Rotational levels of ¹¹⁵In¹⁶O⁻ up to J = 80

For the ¹Σ⁺ state of ¹¹⁵In¹⁶O⁻, let ρ = r/(1.933 Å) > 0 be the scaled bond length and z = 1 − 1/ρ. At rotational quantum number J, in cm⁻¹,

H_J = 0.3213(−d²/dρ² + J(J + 1)/ρ²) + V, V = 344900z² − 460000z³ − 287000z⁴ − 444000z⁵ + 12000000z⁶.

The constant B = 0.3213 belongs to the reduced mass 14.04 u. V was fitted to CCSD(T)/def2-TZVPPD energies from 1.72 to 2.27 Å (rms error 2 cm⁻¹ about its unrounded minimum) and made to keep a single well outside that range; the rounded numbers define H_J.

Bound the lowest eigenvalue E(J) for J ≤ 80, and the rotational constant B₀ = 0.3213⟨1/ρ²⟩ of the J = 0 state. All claims are about this model, not about experiment.

Bounds, including the coefficients of linear ones, the range of B₀'s percentage change and any figure marked "at least", are rounded outwards (lower ones down, upper ones up). Gaps and percentages come from the printed numbers.

By Sturm's theorem V ≥ 251600z² for all z < 1. The right side is Kratzer's potential, 251600/ρ² − 503200/ρ + 251600. Its 1/ρ² term joins the centrifugal one, leaving a Coulomb problem at any J. With g = 251600/0.3213 = 783068.783 and n = ½ + √(g + (J + ½)²),

E(J) ≥ 251600·(1 − g/n²).

At J = 0, n = 885.411879 and E ≥ 284.1; at J = 80, n = 889.065717 and E ≥ 2345.6. The curve 250000z², also under V and with its own g = 778089.013, gives a lower bound β on the next level when n is raised by 1.

Trial functions ρ^p exp(−bρ) have rational moments. For J = 0 take p = 1034 and b = 1032, so that (2068 − k)⟨zᵏ⁺¹⟩ = (4 − 2k)⟨zᵏ⟩ + k⟨zᵏ⁻¹⟩ and ⟨z⟩ = 0.00193, ⟨z²⟩ = 0.000485664, ⟨z³⟩ = 1.87×10⁻⁶, ⟨z⁴⟩ = 7.04×10⁻⁷, ⟨z⁵⟩ = 2.26×10⁻⁹ and ⟨z⁶⟩ = 1.70×10⁻⁹. The kinetic energy is 0.3213·1032²/2067 = 165.550 and ⟨V⟩ = 167.506 − 0.861 − 0.202 − 0.001 + 0.020. The sum ε, rounded up below, is an upper bound, and with the variance σ² Temple's lower bound is ε − σ²/(β − ε).

J | Kratzer's bound | p | b | ε | σ² | β | Temple's bound
0 | 284.1 | 1034 | 1032 | 332.02 | 145 | 848.1 | 331.73
20 | 418.8 | 1032.4 | 1030 | 466.45 | 146 | 982.3 | 466.16
40 | 809.1 | 1033.6 | 1030 | 856.36 | 144 | 1371.3 | 856.07
60 | 1452.6 | 1028.5 | 1023 | 1499.96 | 146 | 2012.6 | 1499.67
80 | 2345.6 | 1024.2 | 1016 | 2394.35 | 147 | 2902.5 | 2394.05

At J = 80 the gap between the bounds, relative to the rotational energy 2062, is 2.4% with Kratzer's curve (200 ms) and 0.015% with Temple's (60 ms, given β). Mixing in the powers ρ^(p−2) to ρ^(p+2) gives [2394.26715, 2394.26734], or 9.2×10⁻⁶% (3 ms, given β, p and b), and with ρ^(p−4) to ρ^(p+4) the gap is 4.8×10⁻⁸% (7 ms). Those nine functions give 331.939247 ≤ E(0) ≤ 331.939248, 466.374716 ≤ E(20) ≤ 466.374717, 856.276537 ≤ E(40) ≤ 856.276539, 1499.882649 ≤ E(60) ≤ 1499.882650 and 2394.267308 ≤ E(80) ≤ 2394.267309.

H_J is linear in λ = J(J + 1), so E is a minimum of linear functions and concave in λ. It lies above the chord from λ = 0 to 6480, and below the line given by the J = 0 trial function, whose ⟨1/ρ²⟩ is 2064²/(2068·2067). For all 81 values of J at once,

331.939 + 0.31826λ ≤ E(J) ≤ 332.02 + 0.320214λ.

At J = 40 (λ = 1640) this reads 853.8854 ≤ E ≤ 857.17096. The chord loses 2.4 there, against 47 for Kratzer's curve.

B₀ is the slope at λ = 0, so it lies between the slopes of the chords on either side. The operator is just as well defined for the unphysical λ = ±¼. Thirteen functions give E ≥ 331.859194932 at λ = −¼, E ≤ 331.939247598 at 0 and E ≥ 332.019300224 at ¼, so 0.32021050 ≤ B₀ ≤ 0.32021067. Zero-point motion thus changes the rotational constant of ¹¹⁵In¹⁶O⁻ by −0.3391% to −0.3390%. Dunham's first-order estimate, with ω = 2√(0.3213·344900) and a₁ = −460000/344900 − 2, is B + 3B²(1 + a₁)/ω = 0.32021443, too high by at least 3.7×10⁻⁶.

Concavity also makes the rigid rotor E(0) + B₀λ an upper bound. Its certified excess, beside the usual centrifugal estimate (0.3213²/344900)λ², is:

J | excess | estimate
20 | [0.052940, 0.053014] | 0.052799
40 | [0.80792, 0.80821] | 0.80504
60 | [4.02702, 4.02766] | 4.0095
80 | [12.6359, 12.6371] | 12.5684

At J = 80 the estimate is too low by at least 0.067.

Gaps and ratios use the printed bounds unless stated. Intermediate decimals and uncertified values are each rounded from full precision.